The transverse-field Ising model on a ring of 11 with one edge capped, at Γ = 2

With Pauli matrices on 12 sites, H = C − Γ Σ Xᵢ and C = Σ J ZᵢZⱼ over 13 bonds:
J = 1 on 1–2, 1–11, 1–12, 2–3, 2–12, 3–4, 4–5, 5–6, 6–7, 7–8, 8–9, 9–10, 10–11
Bound the lowest energy E₀.

Bounds are rounded outwards (lower ones down, upper ones up), and the values g(b) are rounded down before they are summed. Errors come from the printed bounds.

C is least, −11, in 2 configurations, such as {1,2,4,6,8,10} down, which frustrates 1–2. So −11 − 12×2 = −35 ≤ E₀ ≤ −24, the energy with every X = 1. Give each site half of its bonds' energy, of size at most ½Σ|J|. Xᵢ anticommutes with that, so E₀ ≥ −10×√(2² + 1²) − 2×√(2² + 1.5²) ≥ −27.361.

No off-diagonal element is positive, so E₀ ≥ min Hψ/ψ over configurations, for any ψ > 0 (Barta). Take ψ = r^(C/2) with r = 0.798. If flipping site i raises C by 2bᵢ, then Hψ/ψ = Σ g(bᵢ) with g(b) = −b/2 − 2×0.798ᵇ, which is at least −2.517 at b = 3, −2.274 at 2, −2.096 at 1, −2 at 0, −2.007 at −1, −2.141 at −2, −2.436 at −3. The worst configuration at each value of C:
C | configurations | down spins of the worst | Hψ/ψ
−11 | 2 | {1,2,4,6,8,10} | 10g(2) + 2g(1) ≥ −26.932
−9 | 40 | {1,4,6,8,10} | g(3) + 8g(2) + 2g(0) + g(−1) ≥ −26.716
−7 | 92 | {3,5,7,9,11} | 9g(2) + 2g(−1) + g(−2) ≥ −26.621
−5 | 480 | {2,4,6,8} | g(3) + 6g(2) + 2g(0) + g(−1) + 2g(−2) ≥ −26.45
−3 | 510 | {4,6,8,10} | 7g(2) + 2g(0) + g(−2) + 2g(−3) ≥ −26.931
−1 | 1008 | {2,4,6} | g(3) + 4g(2) + 2g(0) + g(−1) + 4g(−2) ≥ −26.184
1 | 840 | {4,6,8} | 5g(2) + 2g(0) + 3g(−2) + 2g(−3) ≥ −26.665
3 | 480 | {2,4} | g(3) + 2g(2) + 2g(0) + g(−1) + 6g(−2) ≥ −25.918
5 | 510 | {4,6} | 3g(2) + 2g(0) + 5g(−2) + 2g(−3) ≥ −26.399
7 | 40 | {1} | g(3) + 2g(0) + g(−1) + 8g(−2) ≥ −25.652
9 | 92 | {4} | g(2) + 2g(0) + 7g(−2) + 2g(−3) ≥ −26.133
13 | 2 | {} | 10g(−2) + 2g(−3) ≥ −26.282
So Barta's bound is E₀ ≥ −26.932.

The eigenvector certifies −25.56724 ≤ E₀ ≤ −25.56723. It has mean X ≈ 0.94, and weight ≈ 0.0069 on the 2 minima of C. Optimized Barta and Rayleigh bounds, with sizes counted after symmetry, and errors from that upper end relative to the 1.56723 that it gains below −24:
  log ψ ∝ C (1 parameter): −26.928 (87%) and −25.540 (1.7%)
  a weight per bond (7 parameters): −26.538 (62%) and −25.544 (1.5%)
  + ZᵢZⱼ at distance 2 (14 parameters, 0.1 s): −25.782 (14%) and −25.5658 (0.091%)
  + all ZᵢZⱼ (36 parameters, 0.2 s): −25.630 (4.0%) and −25.56714 (<0.01%)
  + any function of each bᵢ (37 parameters, 0.3 s): −25.618 (3.2%) and −25.56718 (<0.01%)
Minimizing ⟨H⟩ subject only to ⟨O†O⟩ ≥ 0 needs no enumeration. It gives −25.626 (3.7%; 115 moments) with O spanned by 1 and single Paulis, −25.626 (3.7%; 214 moments) with bond ZZ too and −25.56815 (0.059%; 1191 moments, 0.9 s) with all bond strings.

The two simple lower bounds at other fields, each retuned, with wC shared out among the sites and the rest bounded by C's minimum:
Γ | w | anticommutation ≥ | r | Barta ≥ | E₀ ≤
0.25 | 0.35 | −12.62 | 0.426 | −11.67 | −11.22
1 | 1 | −17.75 | 0.675 | −16.91 | −15.13
3 | 1 | −38.34 | 0.855 | −38.07 | −37.05
10 | 1 | −120.73 | 0.9516 | −120.65 | −120.32